Ground state of 19 particles with the inverse-cube repulsion 1/r³ in a 2D Mexican-hat trap

19 identical classical particles move in 2 dimensions, each with the energy U = ρ⁴/4 − ρ²/2 at distance ρ from the centre. Each of the 171 pairs adds v = 1/r³, with r the straight-line distance. Enclose the lowest energy E₀ over all configurations.

Bounds, including the cost of any other n, are rounded outwards (lower ones down, upper ones up). Gaps come from the printed bounds.

The tangent in r² at r = 2.16 gives v ≥ 0.24807 − 0.031903r² (rounded outwards). As Σ_pairs r² ≤ 19 Σρ², each particle is left with U − 0.606157ρ² ≥ −1.2236, and E₀ ≥ 19.1. A regular 19-gon at ρ = 2.02 has the distances 0.665, 1.312, 1.923, 2.481, 2.972, 3.382, 3.7, 3.916, 4.026. Unrounded, they give v = 3.40, 0.443, 0.141, 0.0654, 0.0381, 0.0258, 0.0197, 0.0166, 0.0153, with U = 2.1222, so E₀ ≤ 119.5.

The best of 600 numerical descents (6 mirror lines), with its particles grouped by ρ, and with distances and energies from the unrounded positions:
particles | ρ | azimuths φ (°) | nearest r | ΣU | Σv within
1 | 0 | – | 1.07 | 0 | 0
6 | 1.07 | 30 90 150 210 270 330 | 0.974 | −1.468 | 6.146
12 | 1.91 to 2.04 | 0 30 60 90 120 150 180 210 240 270 300 330 | 0.97 to 1.03 | 22.548 | 13.684
Pairs between rows add 4.897 (1 with 2), 1.569 (1 with 3), 19.722 (2 with 3). The total, verified and rounded up, gives E₀ ≤ 67.098.

Let K(x, x′) = Σ_m K_m(ρ, ρ′) cos m(φ − φ′). If each K_m is a positive semidefinite form in a few functions of ρ, then Σ_ij K, with i = j included, is a sum of squares. Subtracting it and sharing the one-body terms among the pairs gives E₀ ≥ 171 min [v − 2K(x, x′) + W(x) + W(x′)] with W = [U − K(x, x)]/18. With functions adapted to the trial configuration above, a semidefinite program picks K at sampled positions, and the minimum is then bounded rigorously on small cells, and far out by the growth of U. Its dual, the relaxed optimum, is a pair distribution that no configuration need have. The table gives its (uncertified) particle count and mean ρ in zones cut midway between the rows above. Gaps are relative to 19a|v′(a)| = 61.7, with a = 0.974 the median nearest distance.
functions for m = 0, 1, … | relaxed optimum | lower bound | gap | seconds
3 2 1 1 | 1.25 at 0.39, 3.21 at 1.2, 14.54 at 1.74 | 42.4 | 40% | 6.8
4 2 2 2 1 1 1 | 1.92 at 0.35, 2.42 at 1.19, 14.66 at 1.75 | 52.6 | 23% | 7.9
5 4 3 3 3 2 2 1 1 1 | 0.28 at 0.48, 5.62 at 0.91, 13.1 at 1.91 | 65.08 | 3.3% | 9.4
7 6 5 5 4 4 3 3 3 2 2 1 1 1 1 | 1 at 0.04, 6.2 at 1.09, 11.8 at 1.98 | 66.959 | 0.23% | 18
10 8 7 7 7 6 6 5 5 4 4 3 3 3 2 2 2 1 1 1 | 1 at ≈0, 6 at 1.07, 12 at 1.98 | 66.998 | 0.16% | 52

A harmonic costs nothing on a thin ring where its own sum vanishes. On the trial's largest row, the unrounded angles give Σ_ij cos m(φ − φ′) = 0, 0, 0, 0, 0, 0, 0, 0, 0, 0, 0, 144, 0, 0 for m = 1 to 14. Most of the best kernel's gap of 0.100 is lost in passing from sampled positions to whole cells.

The number n of particles with ρ < 0.5625 is 1 in the trial and 1 in the best kernel's relaxed optimum. Once n is fixed, pairs with two, one or no particles there can have separate minima. For n = 1 a new kernel gives 18 × 0.402537 + 153 × 0.390562 ≥ 67.001. One more kernel is made for n = 0 and one for n = 2 to 19 together (93 s in all), and each n takes the best bound from any kernel, the earlier ones included:
n | E, at least
0 | 67.923
1 | 67.001
2 | 67.862
3 | 68.721
4 to 19 | 69.527
Every ground state thus has n = 1, and any other n costs at least 0.76 more. In all, 67.001 ≤ E₀ ≤ 67.098, a gap of 0.16% against the tangent's 78%.